A donor in a parabolic wire and a transverse magnetic field

The confinement has ω_x = 0.25 and ω_z = 0.25, and B = 0.5 lies along z. In effective atomic units and without spin, H = ½(p + A)² + 0.03125x² + 0.03125z² − 1/r, with A = (0, ½x, 0). Enclose E, the second level with even parity under (x, y) → (−x, −y) and odd parity under z → −z, in the 3D continuum.

Bounds, including intermediate ones, are rounded outwards (lower ones down, upper ones up). Gaps and percentages come from the printed numbers.

Expanded, H = H₀ − 1/r with H₀ = ½p² + (5/32)x² + 0.03125z² + ½x p_y. Its normal modes have Ω⁴ − 0.3125Ω² = 0, or Ω = 0 and 0.5590; Ω = 0.25 along z, with one quantum of 0.25 for the odd parity. So its spectrum in the sector starts at E₀ ≈ 0.6545.

Giving 0.095p² to the attraction puts its level n = 3 at −(1/18)/0.19. Then H₀ − 0.095p² has Ω⁴ − 0.253125Ω² = 0, or Ω = 0 and 0.5031; Ω = 0.225 along z, with one quantum of 0.225 for the odd parity, so it's at least 0.5890. Together, E ≥ 0.2966.

To prove E ≥ ε, show that H − ε has at most one negative eigenvalue. For a share t of the kinetic energy, write H − ε = [t(p² + λ²)/2 − 1/r] + W. The bracket is diagonal in the Sturmians, which are Coulomb functions with the common exponent λ and ⟨1/r⟩ = 1. Its entries are tλn − 1, with n = radial nodes + ℓ + 1, so only the first few are negative. If W ≥ 0, then W ≥ WP(PWP)⁻¹PW for any projector P (Aronszajn), and with P on a few Sturmians that leaves a finite matrix. For one function φ, with w = ⟨s, Wφ⟩ on each Sturmian s, the determinant changes sign, so that one negative eigenvalue is lifted, if ⟨φ, Wφ⟩ + Σw²/(tλn − 1) < 0. Sturmians left out of a table have w = 0.

Take t = 0.182, λ = 1.5 and ε = 0.387. Then H₀ − 0.091p² has Ω⁴ − 0.255625Ω² = 0, or Ω = 0 and 0.5056; Ω = 0.2261 along z, with one quantum of 0.2261 for the odd parity, so it's at least 0.59195. That is at least ε + tλ²/2 = 0.59175, so W ≥ 0. For the single Sturmian φ with nℓ, m = 3p, 0,
  Wφ = [3.681/r − 1.512 + (5/32)x² + 0.03125z² + ½x p_y]φ.
The table has each operator's element between s and φ at λ = 1. By scaling, w is their sum with the weights −1.512/1.5 = −1.008, 0.15625/1.5³ ≈ 0.046296, 0.03125/1.5³ ≈ 0.0092593 and 0.5/1.5 ≈ 0.33333, plus 3.681 for s = φ.
s (nℓ, m) | overlap | x² | z² | x p_y | w | tλn − 1 | w²/(tλn − 1)
2p, 0 | −1 | −9/2 | −27/2 | 0 | 0.6747 | −0.454 | −1.003
3p, 0 | 3 | 12 | 36 | 0 | 1.546 | −0.181 | −13.21
4p, 0 | −√10/2 | −9√10/2 | −27√10/2 | 0 | 0.5397 | 0.092 | 3.166
4f, 2 | 0 | −5√3 | 0 | −√3/2 | −0.6896 | 0.092 | 5.169
4f, 0 | 0 | 3√10 | −6√10 | 0 | 0.2635 | 0.092 | 0.7547
4f, −2 | 0 | −5√3 | 0 | √3/2 | −0.1123 | 0.092 | 0.1371
5p, 0 | 0 | 18√5/5 | 54√5/5 | 0 | 0.5963 | 0.365 | 0.9742
5f, 2 | 0 | 7√6/2 | 0 | √6/2 | 0.8051 | 0.365 | 1.776
5f, 0 | 0 | −21√5/5 | 42√5/5 | 0 | −0.2609 | 0.365 | 0.1865
5f, −2 | 0 | 7√6/2 | 0 | −√6/2 | −0.01134 | 0.365 | 3.5e-4
6p, 0 | 0 | −3√35/10 | −9√35/10 | 0 | −0.1315 | 0.638 | 0.02710
6f, 2 | 0 | −3√3/2 | 0 | 0 | −0.1203 | 0.638 | 0.02268
6f, 0 | 0 | 9√10/10 | −9√10/5 | 0 | 0.07906 | 0.638 | 0.0098
6f, −2 | 0 | −3√3/2 | 0 | 0 | −0.1203 | 0.638 | 0.02268
The last column and ⟨φ, Wφ⟩ = 1.546 add up to −0.42 < 0. That lifts one of the two negative eigenvalues, so E ≥ 0.387.

Now P takes all Sturmians with n ≤ N. The upper bound is Rayleigh–Ritz's in the same shells, with its own λ, and both are checked in interval arithmetic.
N | functions | λ | t | lower | upper | gap/binding | seconds, given λ
3 | 2 | 1.3 | 0.2 | 0.416 | 1.23 | 4.0 | 0.01
4 | 6 | 1.3 | 0.19 | 0.428 | 0.65 | 1.1 | 0.01
6 | 19 | 1.3 | 0.178 | 0.4429 | 0.509 | 0.33 | 0.02
8 | 44 | 1.3 | 0.175 | 0.4466 | 0.470 | 0.12 | 0.03
11 | 110 | 1.3 | 0.173 | 0.4490 | 0.4561 | 0.035 | 0.09
15 | 280 | 1.3 | 0.1714 | 0.4509 | 0.45247 | 0.0078 | 0.7
18 | 489 | 1.3 | 0.1708 | 0.45150 | 0.45208 | 0.0029 | 2
With E₀ ≈ 0.654508, the binding energy obeys 0.20242 ≤ E₀ − E ≤ 0.20301, and relative gaps use its lower end. The earlier lower bounds fall short of the best upper one by 77% (shared kinetic energy) and 32% (one-function projection).

Keeping only the lowest angular momenta, at N = 15 and the same λ, with t searched afresh:
max ℓ | its weight in ψ at N = 18 (uncertified) | lower | upper
1 | 0.1468 | 0.422 | 1.03
3 | 0.7655 | 0.441 | 0.537
5 | 0.0672 | 0.4466 | 0.477
7 | 0.0153 | 0.4494 | 0.4611
9 | 0.0039 | 0.4505 | 0.4553

The best Ritz function's moments (uncertified) are ⟨1/r⟩ ≈ 0.261, ⟨x²⟩ ≈ 1.99, ⟨y²⟩ ≈ 11.8, ⟨z²⟩ ≈ 5.39 and ⟨L_z⟩ ≈ −0.513.

Other levels, bounded the same way:
sector | level | lower | upper | level − E ≥ | ≤
even m, even in z | 1 | −0.40174 | −0.40173 | −0.85382 | −0.85323
odd m, even in z | 1 | 0.02489 | 0.02496 | −0.42719 | −0.42654
odd m, odd in z | 1 | 0.37920 | 0.37944 | −0.07288 | −0.07206
even m, odd in z | 1 | 0.24374 | 0.24377 | −0.20834 | −0.20773

Varying a factor on the confining frequencies:
factor | E₀ | binding at least | at most
0.7 | 0.5274 | 0.2098 | 0.2112
1 | 0.6545 | 0.20242 | 0.20301
1.4 | 0.8302 | 0.1894 | 0.1932